Anharmonic zero-point energy of fluoroborane

In dimensionless normal coordinates q ∈ ℝ⁶, without rotational and Coriolis terms, model fluoroborane (SMILES BF) by H = Σωᵢ(pᵢ² + qᵢ²)/2 + V₃ + V₄ + 1.5Σqᵢ⁶, with pᵢ = −i∂ᵢ. In cm⁻¹, ω₁ = 2679 (B–H stretch), ω₂ = 2580 (B–H stretch), ω₃ = 1347 (mixed), ω₄ = 1176 (mixed), ω₅ = 1086 (bend) and ω₆ = 1020 (bend), and

V₃ = −561q₁²q₂ − 204q₁q₃q₆ + 110q₁q₄q₆ − 174q₂³ + 74q₂q₃² + 145q₂q₅² + 111q₂q₆² − 46q₃³ − 74q₃²q₄ − 83q₃q₄² − 24q₄³ − 48q₄q₆²,
V₄ = 19q₁⁴ + 104q₁²q₂² − 33q₁²q₃² − 19q₁²q₄² − 64q₁²q₅² − 44q₁²q₆² + 141q₁q₂q₃q₆ − 104q₁q₂q₄q₆ + 16q₂⁴ − 25q₂²q₃² − 13q₂²q₄² − 54q₂²q₅² − 43q₂²q₆² + 3.9q₃⁴ + 14q₃²q₄² + 4.3q₃²q₅² + 9.9q₃²q₆² + 1.6q₄⁴ + 7.5q₄²q₆² + 5.5q₅⁴ + 7.1q₅²q₆² + 4.4q₆⁴.

These are the leading terms, rounded, of a fit to B3LYP/def2-TZVPP gradients, and the sextic wall is added by hand. Bound the lowest eigenvalue E. All claims are about this model, not about experiment.

Bounds, including any figure marked "at least", are rounded outwards (lower ones down, upper ones up), and the threshold for t is rounded up. Widths and percentages come from the printed numbers.

The wall is needed. Without it, the potential along q = t(0, 1, 1, 0, 0, 0) is 1963.5t² − 146t³ − 5.1t⁴, negative beyond t = 9.98, so a wave packet moved out there has arbitrarily low energy.

The harmonic ground state has energy 4944, plus ¾(19 + 16 + 3.9 + 1.6 + 5.5 + 4.4) + ¼(104 − 33 − 19 − 64 − 44 − 25 − 13 − 54 − 43 + 14 + 4.3 + 9.9 + 7.5 + 7.1) = 0.75 from V₄ and 16.875 from the wall. So E ≤ 4961.625. At second order, V₃'s mean slopes lower this by 376.5²/5160 + 110.5²/2694 + 97²/2352 = 36.00, and its three-quantum states by 17.73 (9.91 from q₁²q₂). The result, 4907.90, is no bound.

For polynomials Wᵢ(q), ‖(∂ᵢ + Wᵢ)ψ‖² ≥ 0 says that pᵢ² ≥ ∂ᵢWᵢ − Wᵢ². So E ≥ L if the potential plus Σωᵢ(∂ᵢWᵢ − Wᵢ²)/2 − L is a sum of squares. A semidefinite program finds W and Gram matrices of sizes 36, 26, 14 and 8, which are then made exact and checked. The slack is the distance from L to the best upper bound, 4909.61, relative to the 52.0 by which the harmonic state lies above that.

terms in Wᵢ | coefficients | L | slack | time
linear | 17 | 2062.1 | 5480% | 600 ms
linear, and qᵢ², qᵢ³ | 26 | 4045.1 | 1660% | 800 ms
any quadratic (without qᵢ³) | 62 | 2827.5 | 4000% | 700 ms
cubic in qᵢ and one other mode | 102 | 4790.5 | 229% | 700 ms
any cubic | 174 | 4895.1 | 28% | 1.2 s

Ritz's method gives E ≤ 4926.33 with up to 2 quanta (28 states), 4909.82 with up to 4 quanta (210 states), 4909.63 with up to 6 quanta (924 states) and 4909.61 with up to 10 quanta (8008 states).

The last certificate's largest terms are

W₁ ≈ 0.994q₁ − 0.142q₁q₂ − 0.037q₃q₆ + 0.023q₄q₆
W₂ ≈ 0.993q₂ − 0.108 − 0.066q₂² − 0.065q₁²
W₃ ≈ 0.999q₃ − 0.055 − 0.041q₁q₆ − 0.039q₃q₄
W₄ ≈ 0.998q₄ − 0.059 − 0.044q₃q₄ − 0.024q₁q₂q₆
W₅ ≈ 0.996q₅ + 0.07q₂q₅ − 0.038q₁²q₅ − 0.022q₂²q₅
W₆ ≈ 0.985q₆ + 0.058q₂q₆ − 0.047q₁q₃ + 0.03q₁q₂q₃

To first order, −561q₁²q₂ calls for 2·(−561)/7938 = −0.14 as the coefficient of q₁q₂ in W₁; the optimum has −0.14. The dual program is a relaxation: it minimizes the energy over moments of q that obey just these inequalities. The next table gives the fall in L when one Wᵢ alone is kept linear, and uncertified moments for linear W / cubic W / the best Ritz state.

mode | loss | ⟨q⟩ | ⟨q²⟩ | ⟨q⁴⟩
1 (2679) | 470 | 0 | 1.510 / 0.523 / 0.516 | 37.04 / 0.75 / 0.80
2 (2580) | 410 | 0.251 / 0.148 / 0.144 | 1.444 / 0.543 / 0.534 | 33.71 / 0.82 / 0.87
3 (1347) | 32 | 0.011 / 0.083 / 0.081 | 1.275 / 0.513 / 0.508 | 17.56 / 0.80 / 0.77
4 (1176) | 14 | 0.058 / 0.084 / 0.082 | 1.209 / 0.513 / 0.508 | 15.17 / 0.79 / 0.77
5 (1086) | 4.4 | 0 | 1.044 / 0.508 / 0.504 | 17.73 / 0.79 / 0.75
6 (1020) | 6.8 | 0 | 1.397 / 0.505 / 0.500 | 31.76 / 0.79 / 0.74

Of the first row's slack, the second row (one-mode terms) removes 70%, and the fourth (those and pairs of modes) 96%. For this model of fluoroborane, 4895.1 ≤ E ≤ 4909.61, a width of 0.30% of E. The harmonic value 4944 is too high by at least 34, and the second-order one is not excluded. With the wall raised from 1.5, the same methods give [4919, 4944] (width 25) at 4.5 and [4989, 5044] (width 55) at 15.

Gaps and ratios use the printed bounds unless stated. Intermediate decimals and uncertified values are each rounded from full precision, but the second-order result uses the printed terms. The final lower bound is the row 'any cubic', and needs its whole certificate, not just the terms printed.